Order of two Bloch levels at k = (1/2, 0, 1/2) in a body-centred tetragonal lattice with space group I4₁/amd

A particle in the infinite continuum has H = −∇² + V, with

V = −6 C₁
C₁ = cos 2x sin y sin z + cos x cos 2y cos z

The coordinates are the phases bᵢ·r of the conventional cell's reciprocal basis, so ∇² = ∂x² + ∂y² + 1.5∂z², with energies in units of ħ²b₁²/2m. Reciprocal vectors G = (h, j, l) have integer entries with h + j + l even, and |G|² = h² + j² + 1.5l².

At Bloch vector k = (1/2, 0, 1/2), sector A is even under (x, y, z) → (x, −y + π, z) and (−x, −y, −z). Sector B is even under (x, −y + π, z), and odd under (−x, y + π, −z). Bound their lowest levels, E_A and E_B, and Δ = E_B − E_A.

Bounds are rounded outwards (lower ones down, upper ones up). Percentages, and bounds on Δ for this V, come from the printed numbers.

Term by term V ≥ −(6×2) = −12, and subdividing the cell proves V ≥ v = −8.49.

Sector A has symmetrized waves of kinetic energy 0.625, 1.625, 2.625, …, of which 20 are needed.

function | kinetic energy t | mean square
f₁ = cos(x/2 + z/2) | 0.625 | 1/2
f₂ = sin(x/2 − z/2) sin y | 1.625 | 1/4
f₃ = sin(3x/2 + z/2) sin y | 3.625 | 1/4
f₄ = cos(x/2 − 3z/2) | 3.625 | 1/2
f₅ = cos(x/2 + z/2) cos 2y | 4.625 | 1/4
f₆ = sin(x/2 + 3z/2) sin y | 4.625 | 1/4
f₇ = cos(3x/2 − z/2) cos 2y | 6.625 | 1/4
f₈ = sin(3x/2 − 3z/2) sin y | 6.625 | 1/4
f₉ = sin(5x/2 − z/2) sin y | 7.625 | 1/4
f₁₀ = cos(x/2 − 3z/2) cos 2y | 7.625 | 1/4
f₁₁ = cos(3x/2 + 3z/2) cos 2y | 9.625 | 1/4
f₁₂ = sin(x/2 − z/2) sin 3y | 9.625 | 1/4
f₁₃ = sin(5x/2 + 3z/2) sin y | 10.625 | 1/4
f₁₄ = cos(7x/2 − z/2) | 12.625 | 1/2
f₁₅ = sin(x/2 + 3z/2) sin 3y | 12.625 | 1/4
f₁₆ = cos(7x/2 + 3z/2) | 15.625 | 1/2
f₁₇ = sin(5x/2 − z/2) sin 3y | 15.625 | 1/4
f₁₈ = cos(7x/2 − z/2) cos 2y | 16.625 | 1/4
f₁₉ = sin(5x/2 + 3z/2) sin 3y | 18.625 | 1/4
f₂₀ = cos(7x/2 + 3z/2) cos 2y | 19.625 | 1/4

C₁f₁ = (1/4) f₃ + (1/4) f₅ + (1/4) f₇ − (1/4) f₈ − (1/4) f₉ + (1/4) f₁₀ + (1/4) f₁₁ + (1/4) f₁₃
Vf₁ = −1.5 f₃ − 1.5 f₅ − 1.5 f₇ + 1.5 f₈ + 1.5 f₉ − 1.5 f₁₀ − 1.5 f₁₁ − 1.5 f₁₃
C₁f₃ = (1/8) f₁ − (1/8) f₂ − (1/8) f₄ − (1/8) f₅ − (1/8) f₆ − (1/8) f₉ + (1/8) f₁₀ + (1/8) f₁₂ − (1/8) f₁₃ + (1/8) f₁₄ + (1/8) f₁₅ − (1/8) f₁₆ + (1/8) f₁₇ − (1/8) f₁₈ + (1/8) f₁₉ + (1/8) f₂₀
Vf₃ = −0.75 f₁ + 0.75 f₂ + 0.75 f₄ + 0.75 f₅ + 0.75 f₆ + 0.75 f₉ − 0.75 f₁₀ − 0.75 f₁₂ + 0.75 f₁₃ − 0.75 f₁₄ − 0.75 f₁₅ + 0.75 f₁₆ − 0.75 f₁₇ + 0.75 f₁₈ − 0.75 f₁₉ − 0.75 f₂₀

So f₁ has energy θ = 0.625, and squared couplings (after normalization) w₃ = 1.5²/2 = 1.125, w₅ = 1.5²/2 = 1.125, w₇ = 1.5²/2 = 1.125, w₈ = 1.5²/2 = 1.125, w₉ = 1.5²/2 = 1.125, w₁₀ = 1.5²/2 = 1.125, w₁₁ = 1.5²/2 = 1.125 and w₁₃ = 1.5²/2 = 1.125. Orthogonal to f₁ and f₃, H ≥ t + v ≥ 1.625 − 8.49 = −6.865. So E = −6.93 is a lower bound if the Schur complement of H − E on f₁ and f₃ is nonnegative. Each other function lowers that by at most the product of its couplings over t + v − E, which leaves 1/2 × [[a, b], [b, c]], with
a = 7.555 − 1.125/3.065 − 2.25/5.065 − 2.25/6.065 − 1.125/8.065 − 1.125/9.065 ≥ 6.109
c = 5.2775 − 0.28125/0.065 − 0.5625/2.065 − 0.5625/3.065 − 0.5625/6.065 − 0.28125/8.065 − 0.28125/9.065 − 0.84375/11.065 − 0.84375/14.065 − 0.28125/15.065 − 0.28125/17.065 − 0.28125/18.065 ≥ 0.149
|b| = |−0.75 + 0.5625/3.065 − 1.125/6.065 + 0.5625/9.065| ≤ 0.69
As a > 0 and ac ≥ b², E_A ≥ −6.93. From above, f₁ + u f₃ has energy (0.625 − 1.5 u + 1.8125 u²)/(1 + 0.5 u²), and u = 0.45 gives E_A ≤ 0.29.

Sector B starts at t = 0.625, 1.625, 2.625, …, of which 20 are needed.

function | t | mean square
g₁ = sin(x/2 + z/2) | 0.625 | 1/2
g₂ = cos(x/2 − z/2) sin y | 1.625 | 1/4
g₃ = cos(3x/2 + z/2) sin y | 3.625 | 1/4
g₄ = sin(x/2 − 3z/2) | 3.625 | 1/2
g₅ = sin(x/2 + z/2) cos 2y | 4.625 | 1/4
g₆ = cos(x/2 + 3z/2) sin y | 4.625 | 1/4
g₇ = sin(3x/2 − z/2) cos 2y | 6.625 | 1/4
g₈ = cos(3x/2 − 3z/2) sin y | 6.625 | 1/4
g₉ = cos(5x/2 − z/2) sin y | 7.625 | 1/4
g₁₀ = sin(x/2 − 3z/2) cos 2y | 7.625 | 1/4
g₁₁ = sin(3x/2 + 3z/2) cos 2y | 9.625 | 1/4
g₁₂ = cos(x/2 − z/2) sin 3y | 9.625 | 1/4
g₁₃ = cos(5x/2 + 3z/2) sin y | 10.625 | 1/4
g₁₄ = sin(7x/2 − z/2) | 12.625 | 1/2
g₁₅ = cos(x/2 + 3z/2) sin 3y | 12.625 | 1/4
g₁₆ = sin(7x/2 + 3z/2) | 15.625 | 1/2
g₁₇ = cos(5x/2 − z/2) sin 3y | 15.625 | 1/4
g₁₈ = sin(7x/2 − z/2) cos 2y | 16.625 | 1/4
g₁₉ = cos(5x/2 + 3z/2) sin 3y | 18.625 | 1/4
g₂₀ = sin(7x/2 + 3z/2) cos 2y | 19.625 | 1/4

C₁g₁ = (1/4) g₃ − (1/4) g₅ + (1/4) g₇ − (1/4) g₈ + (1/4) g₉ − (1/4) g₁₀ + (1/4) g₁₁ − (1/4) g₁₃
Vg₁ = −1.5 g₃ + 1.5 g₅ − 1.5 g₇ + 1.5 g₈ − 1.5 g₉ + 1.5 g₁₀ − 1.5 g₁₁ + 1.5 g₁₃
C₁g₃ = (1/8) g₁ − (1/8) g₂ − (1/8) g₄ − (1/8) g₅ − (1/8) g₆ − (1/8) g₉ + (1/8) g₁₀ + (1/8) g₁₂ − (1/8) g₁₃ − (1/8) g₁₄ + (1/8) g₁₅ + (1/8) g₁₆ + (1/8) g₁₇ + (1/8) g₁₈ + (1/8) g₁₉ − (1/8) g₂₀
Vg₃ = −0.75 g₁ + 0.75 g₂ + 0.75 g₄ + 0.75 g₅ + 0.75 g₆ + 0.75 g₉ − 0.75 g₁₀ − 0.75 g₁₂ + 0.75 g₁₃ + 0.75 g₁₄ − 0.75 g₁₅ − 0.75 g₁₆ − 0.75 g₁₇ − 0.75 g₁₈ − 0.75 g₁₉ + 0.75 g₂₀

Here θ = 0.625, and w₃ = 1.5²/2 = 1.125, w₅ = 1.5²/2 = 1.125, w₇ = 1.5²/2 = 1.125, w₈ = 1.5²/2 = 1.125, w₉ = 1.5²/2 = 1.125, w₁₀ = 1.5²/2 = 1.125, w₁₁ = 1.5²/2 = 1.125 and w₁₃ = 1.5²/2 = 1.125. Keeping g₁ and g₃, with E = −6.93 below 1.625 − 8.49:
a = 7.555 − 1.125/3.065 − 2.25/5.065 − 2.25/6.065 − 1.125/8.065 − 1.125/9.065 ≥ 6.109
c = 5.2775 − 0.28125/0.065 − 0.5625/2.065 − 0.5625/3.065 − 0.5625/6.065 − 0.28125/8.065 − 0.28125/9.065 − 0.84375/11.065 − 0.84375/14.065 − 0.28125/15.065 − 0.28125/17.065 − 0.28125/18.065 ≥ 0.149
|b| = |−0.75 − 0.5625/3.065 + 1.125/6.065 − 0.5625/9.065| ≤ 0.811
As a > 0 and ac ≥ b², E_B ≥ −6.93. From above, g₁ + u g₃ has energy (0.625 − 1.5 u + 1.8125 u²)/(1 + 0.5 u²), and u = 0.45 gives E_B ≤ 0.29.

So far −7.22 ≤ Δ ≤ 7.22, which leaves the order open. Now let P project on a sector's n functions of least kinetic energy, listed above or not. Ritz's upper bound ignores the rest. Schur's lower bound keeps the couplings to them, but lowers V to −8.49 among them. Aronszajn's lowers W = V + 8.49 ≥ 0 to WP(PWP)⁻¹PW, and also bounds the second level, which Temple's inequality needs.

sector | n | Ritz (upper) | Schur | Aronszajn | Temple | (upper − best lower)/splitting | time
A | 1 | 0.63 | −6.87 | −6.87 | no bound | 1.1×10⁴% | 4 ms
A | 3 | 0.38 | −5.31 | −4.98 | no bound | 7821% | 5 ms
A | 7 | −0.09 | −3.63 | −3.14 | no bound | 4450% | 5 ms
A | 17 | −0.76 | −1.45 | −1.32 | −427.11 | 817% | 6 ms
A | 41 | −1.007 | −1.068 | −1.062 | −2.936 | 80% | 10 ms
A | 92 | −1.0463 | −1.0481 | −1.0481 | −1.1522 | 2.6% | 22 ms
A | 203 | −1.047733 | −1.047748 | −1.047748 | −1.049280 | 0.022% | 82 ms
A | 363 | −1.04774554 | −1.04774563 | −1.04774564 | −1.04775758 | 0.00013% | 0.3 s
B | 1 | 0.63 | −6.87 | −6.87 | no bound | 1.1×10⁴% | 4 ms
B | 3 | 0.63 | −5.26 | −4.97 | no bound | 8171% | 4 ms
B | 7 | −0.10 | −3.54 | −3.02 | no bound | 4261% | 5 ms
B | 17 | −0.78 | −1.59 | −1.44 | −13.55 | 963% | 5 ms
B | 41 | −1.078 | −1.136 | −1.131 | −1.879 | 77% | 9 ms
B | 92 | −1.1144 | −1.1168 | −1.1167 | −1.1759 | 3.4% | 21 ms
B | 203 | −1.1162721 | −1.1162820 | −1.1162817 | −1.1167670 | 0.014% | 78 ms
B | 363 | −1.11628068 | −1.11628075 | −1.11628075 | −1.11628502 | 0.00010% | 0.3 s

Hence −0.06853521 ≤ Δ ≤ −0.06853505, and B is lower. Among all the levels at this k (uncertified), E_A is band 2 and E_B is band 1.

First-order perturbation theory gives Δ = 0, missing the splitting. Second order gives 0.625 − 1.125/3 − 1.125/4 − 2.25/6 − 2.25/7 − 1.125/9 − 1.125/10 ≈ −0.9652 for A, which is provably too high, by about 120% of |Δ|. For B it gives 0.625 − 1.125/3 − 1.125/4 − 2.25/6 − 2.25/7 − 1.125/9 − 1.125/10 ≈ −0.9652, which is provably too high, by about 220% of |Δ|.

With λV in place of V, second order predicts Δ ≈ 0 at every λ.

λ | certified Δ
−1 | [0.0685, 0.0686]
0.25 | [−0.00653, −0.00652]
0.5 | [−0.0467, −0.0466]
1 | [−0.0686, −0.0685]
2 | [−0.00182, −0.00179]
4 | [−0.0009, 0.0008]